Five pairs in 8 random-matrix levels, with a coupling of finite range in energy

A grain has 8 twofold levels at ε₁, …, ε₈ = 0, 0.3, 1.5, 2.4, 3.1, 4.5, 5.5, 7. With b_i† creating a pair in level i and n_i = b_i†b_i = 0 or 1, H = Σ 2ε_i n_i − Σ G_ij b_i†b_j, where G_ij = 0.4 for |i − j| ≤ 3 and 0 beyond. Bound the lowest energy E of 10 electrons that are all paired (56 states).

Bounds are rounded outwards (lower ones down, upper ones up). Gaps come from the printed numbers.

The best single filling of five levels gives E ≤ 14.6 − 2 = 12.6. Second-order perturbation theory lowers that by 0.4²/2.8 + 0.4²/4.2 + 0.4²/4.8 + 0.4²/6 + … (6 terms) ≈ 0.202, to 12.398, which the bounds below show to be over E. ⟨H⟩ is linear in the positive matrix P_ij = ⟨b_i†b_j⟩ of trace 5, and a single pair's energies are ≥ −0.78, 0.35, 2.56, 4.39, 5.87, …, so E ≥ 5·(−0.78) = −3.90. Yang's cap of 5·4/8 = 5/2 on P's eigenvalues gives E ≥ (5/2)·(−0.78) + (5/2)·0.35 ≥ −1.08.

Projected BCS gives E ≤ 12.3507 and diagonalization gives E ≤ 12.3351, a gain of 0.2649 on the single filling, and gaps are shares of that. Minimizing ⟨H⟩ under more and more conditions that every state obeys (⪰ 0 marks a Gram matrix) gives lower bounds:
(1) P ⪰ 0, ⟨n_i⟩ ≤ 1 and Σ⟨n_i⟩ = 5 (36 moments, 30 ms): E ≥ 4.8902, gap 2810%. This optimum has |P(1,2)| = 1.00, above √((1 − ⟨n₁⟩)(1 − ⟨n₂⟩)) = √((1 − 1.00)(1 − 1.00)), which (2) forbids.
(2) Holes, ⟨b_i b_j†⟩ ⪰ 0 (36 moments, 30 ms): E ≥ 12.3249, gap 3.9%.
(3) Positive density matrices for all 28 sets of two levels (64 moments, 0.1 s): E ≥ 12.3249, no gain to these digits.
(4) ⟨n_i n_j⟩ ⪰ 0 and Σ_j ⟨n_i n_j⟩ = 5⟨n_i⟩ (64 moments, 0.1 s): E ≥ 12.3268, gap 3.1%.
(5) The 16 matrices ⟨m b_i†b_j + (1 − m) b_j b_i†⟩ ⪰ 0, with m = n_k or 1 − n_k and i, j ≠ k (64 moments, 0.1 s): E ≥ 12.3290, gap 2.3%.
(6) Both halves of (5) separately, with Σ_(k≠i,j) ⟨n_k b_i†b_j⟩ = 4 P_ij for i ≠ j (232 moments, 0.2 s): E ≥ 12.3325, gap 0.98%.
At (5), dropping (2) gives 12.3273, (3) gives 12.3249 and (4) gives 12.3289.

Some of the moments at some of these optima (uncertified), beside the trial states':
optimum | (1) | (2) | (4) | (6) | projected BCS | diagonalization
⟨n₁⟩ | 1.00 | 1.00 | 1.00 | 1.00 | 1.00 | 1.00
⟨n₂⟩ | 1.00 | 1.00 | 1.00 | 1.00 | 1.00 | 1.00
⟨n₃⟩ | 1.00 | 0.99 | 0.99 | 0.99 | 0.99 | 0.99
⟨n₄⟩ | 1.00 | 0.98 | 0.98 | 0.98 | 0.98 | 0.98
⟨n₅⟩ | 0.89 | 0.94 | 0.95 | 0.95 | 0.95 | 0.95
⟨n₆⟩ | 0.09 | 0.06 | 0.06 | 0.06 | 0.06 | 0.06
⟨n₇⟩ | 0.02 | 0.02 | 0.02 | 0.02 | 0.02 | 0.02
⟨n₈⟩ | 0.004 | 0.01 | 0.01 | 0.005 | 0.003 | 0.004
P(5,1) | 0.94 | 0.003 | 0.002 | 0.002 | 0.002 | 0.002
P(5,4) | 0.94 | 0.04 | 0.03 | 0.03 | 0.03 | 0.03
P(5,6) | 0.28 | 0.19 | 0.17 | 0.18 | 0.18 | 0.17
P(5,7) | 0.14 | 0.12 | 0.11 | 0.11 | 0.10 | 0.11
P(5,8) | 0.06 | 0.07 | 0.07 | 0.07 | 0.05 | 0.06
P's top eigenvalue | 5.00 | 1.09 | 1.09 | 1.09 | 1.08 | 1.08

In all, E is 12.3325 to 12.3351, with the lower bound from step (6), whose own certificate isn't printed. Other sectors are bounded by separate runs of step (6) and of the trial states. A single electron added to level 6 blocks it and brings ε = 4.5, for an energy of 17.0115 to 17.0116, while 5 pairs have 12.3325 to 12.3351 and 6 have 20.9562 to 20.9563. The first minus the mean of the other two, an odd–even difference, is 0.3658 to 0.3673, so an unpaired electron in this level costs energy.